Six strictly correlated electrons in a harmonic dot

In the continuous plane, six electrons have the angle-averaged density ρ of oscillator orbitals of unit length. By radial nodes and angular momentum, the occupations are 2 in (0, 0) and 4 in (0, 1). Pairs at distance d repel with w = exp(−d/2)/d. V is the least mean repulsion of any plan, a joint distribution of the 6 positions with density ρ.

Bounds on V are rounded outwards (lower ones down, upper ones up), and percentages come from the printed numbers unless stated otherwise.

A first bound uses only ∫r²ρ = 2·1 + 4·2 = 10. As Σ_{i<j} d² = 6Σ|r_i|² − |Σr_i|², the mean d² of the 15 pairs is at most (2/5)·10 = 4, and since w is falling and convex in d², V is at least 15 times w at that d²: V ≥ 2.75.

Upper bounds. The mean number N(r) within r is 1, 2, … at r = 0.663, 0.926, 1.15, 1.39, 1.69. Cut ρ into 2400 thin annuli of equal weight, deal them into 400 equally likely configurations, optimize each one's angles and rotate it at random. Placing electrons at N(r) = t, 1 + t, 2 + t, … for 0 < t < 1 gives V ≤ 4.0752, the zigzag t, 2 − t, 2 + t, 4 − t, 4 + t, … gives 4.0301, and annealing the deal gives 4.0011 (10 s).

Lower bounds. Suppose w ≥ g = u(r) + u(r′) + Σ_{l≤L} K_l(r, r′) cos lθ at all radii and mutual angles θ, where each kernel K_l is positive semidefinite. Summed over all pairs and self-pairs, its term is a sum of squared multipole moments, which average at least those of ρ (zero for l > 0). So V ≥ 5∫ρu + ½∬ρρK₀ − ½Σ∫ρK_l(r, r). A semidefinite program finds g in 18 radial splines, and interval arithmetic checks it everywhere, lowering it slightly where needed. Gaps to the best plan are relative to its repulsion:
L | unknowns | V ≥ | gap | time | g at r = r′ = 1.2
0 | 171 | 2.4448 | 39% | 4 s | 0.126
1 | 342 | 3.6028 | 10% | 6 s | 0.245 + 0.165 cos θ
2 | 513 | 3.9351 | 1.6% | 5 s | 0.322 + 0.270 cos θ + 0.074 cos 2θ
3 | 684 | 3.9941 | 0.17% | 7 s | 0.363 + 0.330 cos θ + 0.116 cos 2θ + 0.026 cos 3θ
4 | 855 | 3.9942 | 0.17% | 8 s | 0.363 + 0.331 cos θ + 0.117 cos 2θ + 0.026 cos 3θ
Terms of g under 0.0005 in size are left out.

So 3.9942 ≤ V ≤ 4.0011. What follows is uncertified. In the best plan, multipole fluctuations account for 11% of the unrounded gap (l = 0), 14% (l = 1), 10% (l = 2) and 4% (l = 3). The rest is any other l, w − g on the plan's pairs, and discretization.

The bound's derivative approximates the Kantorovich potential v = δV/δρ; a trap −v would balance the repulsion. The last three columns are averages over the best plan, for an electron at r and for the count within r:
r | N(r) | ρ | v − v(2.2) | outward force | distance to nearest neighbour | count's variance
0.31 | 0.20 | 0.69 | 1.81 | 0.44 | 1.2 | 0.16
0.52 | 0.60 | 0.75 | 1.69 | 0.81 | 1.2 | 0.24
0.7 | 1.12 | 0.77 | 1.52 | 1.1 | 1.2 | 0.11
0.85 | 1.68 | 0.76 | 1.36 | 1.1 | 1.2 | 0.74
0.97 | 2.19 | 0.72 | 1.22 | 1.2 | 1.2 | 0.95
1.1 | 2.77 | 0.65 | 1.06 | 1.2 | 1.3 | 0.39
1.2 | 3.21 | 0.59 | 0.937 | 1.2 | 1.2 | 0.24
1.3 | 3.65 | 0.51 | 0.816 | 1.2 | 1.2 | 0.40
1.5 | 4.42 | 0.37 | 0.588 | 1.1 | 1.3 | 0.64
1.6 | 4.74 | 0.30 | 0.484 | 1.0 | 1.4 | 0.48
1.9 | 5.45 | 0.14 | 0.212 | 0.79 | 1.6 | 0.25
2.2 | 5.80 | 0.054 | 0 | 0.61 | 1.8 | 0.16

How closely the rounded series for g follow w at r = r′ = 1.2 (rounded and not yet lowered, they can slightly exceed it):
θ | w | L = 1 | L = 2 | L = 4
15° | 2.729 | 0.404 | 0.647 | 0.802
30° | 1.180 | 0.388 | 0.593 | 0.708
45° | 0.688 | 0.362 | 0.513 | 0.579
60° | 0.457 | 0.328 | 0.420 | 0.444
75° | 0.330 | 0.288 | 0.328 | 0.329
90° | 0.252 | 0.245 | 0.248 | 0.246
105° | 0.203 | 0.202 | 0.188 | 0.194
120° | 0.170 | 0.163 | 0.150 | 0.165
150° | 0.135 | 0.102 | 0.125 | 0.135
180° | 0.125 | 0.080 | 0.126 | 0.123

Each program's dual is a relaxed pair distribution. In any plan 6 + 2⟨Σ_{i<j} cos lθ⟩ is a mean square, but these distributions need to keep it nonnegative only for l ≤ L:
l | L = 1 | L = 2 | L = 4 | plan
1 | 0.3 | 0.5 | 0.4 | 0.5
2 | −20 | 0.7 | 1.0 | 0.6
3 | 19 | −12 | 0.6 | 0.5
4 | 24 | 27 | 2.4 | 1.2
5 | −11 | 6 | 17 | 16
6 | −2.2 | 12 | 8 | 12

Some of the plan's configurations, as radii and angles from the outermost, with their repulsion before rounding:
1.6 at 0°, 1.3 at 73°, 1.3 at 288°, 1.1 at 144°, 1.1 at 216°, 0.22 at 8°: repulsion 4.26
2.0 at 0°, 1.4 at 74°, 1.2 at 289°, 1.0 at 218°, 0.99 at 145°, 0.38 at 9°: repulsion 4.09
1.9 at 0°, 1.7 at 86°, 1.2 at 223°, 0.95 at 295°, 0.91 at 151°, 0.48 at 38°: repulsion 4.00
2.3 at 0°, 1.5 at 122°, 1.5 at 240°, 0.81 at 51°, 0.79 at 311°, 0.56 at 181°: repulsion 3.80
2.0 at 0°, 1.6 at 122°, 1.6 at 241°, 0.77 at 56°, 0.73 at 307°, 0.63 at 180°: repulsion 3.90